Eight neutrons in the 0k17/2 shell with a schematic force: bounds on the lowest I = 2 level

Eight neutrons occupy one j = 17/2 orbit, a finite basis of 18 states. In MeV,
H = −n₀ − 3 n₂ + 2 n₄ − n₆ + 2 n₈ + 2 n₁₀ − 2 n₁₂ − 2 n₁₄ + 3 n₁₆,
where n_J counts the pairs of angular momentum J = 0, 2, …, 16. Bound E, the lowest of the 32 levels with total spin I = 2.

Bounds are rounded outwards (lower ones down, upper ones up), and the certificate's collected terms down. Gaps and percentages come from the printed numbers.

⟨H⟩ depends only on the mean n_J ≥ 0, so minimizing it under any conditions that every state obeys bounds E from below. There are 8·7/2 = 28 pairs, so E ≥ 28·(−3) = −84. Written as a sum over pairs, I² fixes X = 6 n₂ + 20 n₄ + 42 n₆ + 72 n₈ + 110 n₁₀ + 156 n₁₂ + 210 n₁₄ + 272 n₁₆ at I(I + 1) + 8·6·j(j + 1) = 6 + 3876 = 3882. These sum rules give −65.80, at n₂ = 333/34 and n₁₄ = 619/34.

The square of the rank-k multipole operator (k = 2, …, 17) can't be negative. Recoupled into pairs, it is G_k = 8 + 2 Σ R_k(J) n_J ≥ 0, with R_k(J) = −18{17/2 17/2 J; 17/2 17/2 k} (a 6j symbol). With v particles unpaired (the seniority), the quasi-spin Casimir gives n₀ = (8 − v)(12 − v)/36. The levels divide into 1 with v = 2, 4 with v = 4, 11 with v = 6 and 16 with v = 8, so n₀ ≤ 5/3.

Of these 17 inequalities the minimum violates six. Each step imposes the violated one that raises the bound most. Only the closest runners-up are named, and bounds come from the unrounded minima.
1. G₁₀ ≈ 8 + 2 n₀ − 0.7074 n₂ + 0.1316 n₄ + 0.2212 n₆ − 0.3931 n₈ + 0.4317 n₁₀ − 0.3031 n₁₂ − 0.4883 n₁₄ − 0.0354 n₁₆ is −7.82 there. Imposing G₁₀ ≥ 0 gives E ≥ −59.95, at n₀ ≈ 2.88, n₂ ≈ 6.83 and n₁₄ ≈ 18.29. In its place, G₃ (which was −22) would give −60.40, G₁₇ (which was −6.0) would give −61.59 and G₁₂ (which was −3.5) would give −63.44.
2. G₃ = 8 − (9044 n₀ + 7091 n₂ + 3241 n₄ − 994 n₆ − 3766 n₈ − 3595 n₁₀ − 329 n₁₂ + 3640 n₁₄ + 1904 n₁₆)/4522 is −23.2 there. Imposing G₃ ≥ 0 gives E ≥ −58.23, at n₀ ≈ 1.019, n₂ ≈ 3.246, n₁₂ ≈ 20.774 and n₁₄ ≈ 2.961. In its place, G₁₇ (which was −7.5) would give −58.49, n₀ ≤ 5/3 would give −58.83 and G₇ (which was −2.3) would give −59.04.
3. G₂ = 8 + (6460 n₀ + 5749 n₂ + 4195 n₄ + 2050 n₆ − 290 n₈ − 2285 n₁₀ − 3251 n₁₂ − 2360 n₁₄ + 1360 n₁₆)/3230 is −7.26 there. Imposing G₂ ≥ 0 gives E ≥ −46.86, at n₂ ≈ 0.405, n₆ ≈ 9.55, n₁₂ ≈ 5.77 and n₁₄ ≈ 12.28. In its place, G₁₁ (which was −5.9) would give −53.96.
4. G₁₂ ≈ 8 + 2 n₀ − 1.0065 n₂ + 0.7724 n₄ − 0.6705 n₆ + 0.5802 n₈ − 0.3031 n₁₀ − 0.5584 n₁₂ − 0.0918 n₁₄ − 0.0025 n₁₆ is −3.16 there. Imposing G₁₂ ≥ 0 gives E ≥ −42.48, at n₀ ≈ 0.604, n₆ ≈ 8.49, n₈ ≈ 1.11, n₁₂ ≈ 5.41 and n₁₄ ≈ 12.39. In its place, G₉ (which was −4.4) would give −46.38.
5. G₉ = 8 − (222870 n₀ − 47265 n₂ − 38985 n₄ + 72885 n₆ − 66921 n₈ + 48371 n₁₀ − 43813 n₁₂ + 78416 n₁₄ + 11084 n₁₆)/111435 is −4.69 there. Imposing G₉ ≥ 0 gives E ≥ −41.48, at n₀ ≈ 1.73, n₂ ≈ 0.317, n₆ ≈ 6.21, n₁₂ ≈ 11.35, n₁₄ ≈ 7.02 and n₁₆ ≈ 1.38.
6. G₁₁ ≈ 8 − 2 n₀ + 0.9118 n₂ − 0.565 n₄ + 0.3878 n₆ − 0.3473 n₈ + 0.4639 n₁₀ − 0.6766 n₁₂ − 0.2446 n₁₄ − 0.0104 n₁₆ is −2.2 there. Imposing G₁₁ ≥ 0 gives E ≥ −40.75, at n₀ ≈ 1.13, n₂ ≈ 0.722, n₆ ≈ 6.15, n₈ ≈ 0.998, n₁₂ ≈ 9.28, n₁₄ ≈ 8.78 and n₁₆ ≈ 0.942. In its place, n₀ ≤ 5/3 would give −41.40.
Now all 17 hold, and G₁₀ is no longer tight. For a certificate, subtract the conditions with rounded multipliers, collect terms, and give all 28 pairs the lowest coefficient:
H ≥ H − 2.175 G₃ − 2.053 G₂ − 1.66 G₁₂ − 0.5836 G₉ − 0.333 G₁₁ − 0.01971 (X − 3882)
≥ 22.0774 − 2.2428 n₀ − 2.2421 n₂ − 0.8000 n₄ − 2.2434 n₆ − 2.2442 n₈ + 0.1570 n₁₀ − 2.2439 n₁₂ − 2.2439 n₁₄ − 2.2442 n₁₆
≥ 22.0774 − 28·2.2442 ≥ −40.77. The unrounded certificate, which isn't printed, proves the stronger −40.75.
Leaving out one group at a time, the linear program falls to −57.53 without the odd-rank G_k and to −55.90 without the even-rank G_k, and can spare seniority.

Trial states in this sector bound E from above. The one of seniority 2, with n_J ≈ 1.67, 1.58, 1.94, 2.53, 2.92, 3.20, 3.57, 4.39, 6.20, gives E ≤ 9.86. One of greatest G₂, with n_J ≈ 1.02, 1.30, 3.14, 3.27, 3.10, 2.70, 2.47, 3.65, 7.36, gives E ≤ 19.56. The best I = 2 vector in 1,492 determinants (0.2 s), with n_J ≈ 0.16, 1.05, 1.87, 3.38, 3.00, 2.70, 5.57, 7.73, 2.54, gives E ≤ −10.52. The best vector's excess of 30.25 MeV over −40.77 comes from the certificate's terms (multiplier times value in the unrounded state), led by 2.175·3.19 for G₃ (23%), 2.4012·2.70 for n₁₀ (21%), 1.66·3.53 for G₁₂ (19%), 2.053·2.40 for G₂ (16%) and 1.4442·1.87 for n₄ (9%).

For O of the form a†a†a† (T1) or a†a†a (T2), the three-body terms of O†O + OO† ≥ 0 cancel, which leaves 46 matrix conditions on the n_J, of size ≤ 9. Step 6 violates 33, above all T2 at rank 13/2. That one implies 46 n₀ − 2 n₂ + 134 n₄ − 22 n₆ + 35 n₈ + 29 n₁₀ − 23 n₁₂ − 10 n₁₄ + 6 n₁₆ ≥ 0, where step 6 has −345, and this cut alone gives −33.55. With all 46, a minimum (uncertified) has n_J ≈ 0.06, 0.58, 1.79, 4.57, 2.97, 1.58, 5.25, 9.75, 1.46.
conditions | E ≥ | gap | time
sum rules | −65.80 | 266% | <1 ms
linear program | −40.75 | 146% | 1 ms
+ T1 | −25.84 | 74% | 20 ms
+ T2 | −19.32 | 42% | 80 ms
Gaps to the upper bound are shares of the 20.77 MeV of binding below 10.25, the mean energy of all states. So −19.32 ≤ E ≤ −10.52 MeV, with the lower bound from the T2 row, whose own certificate isn't printed.

Nearby spins have these numbers of levels, two lower bounds and upper bound.
I | levels | linear program | + T1, T2 | E ≤
0 | 12 | −40.87 | −18.92 | −10.99
1 | 10 | −39.87 | −19.11 | −4.96
2 | 32 | −40.75 | −19.32 | −10.52
3 | 30 | −40.34 | −19.42 | −7.30
4 | 51 | −40.47 | −19.38 | −13.52
5 | 48 | −40.00 | −19.24 | −10.56
6 | 66 | −40.04 | −19.07 | −9.96
7 | 61 | −39.49 | −18.84 | −9.73
The ground state lies at or below −13.52. Run on all 40 possible spins, listed or not, the linear program leaves I ≤ 35 for it, the least bound among the rest being −11.80 at I = 36. Adding T1 and T2 leaves I ≤ 17, the least bound among the rest being −13.48 at I = 18.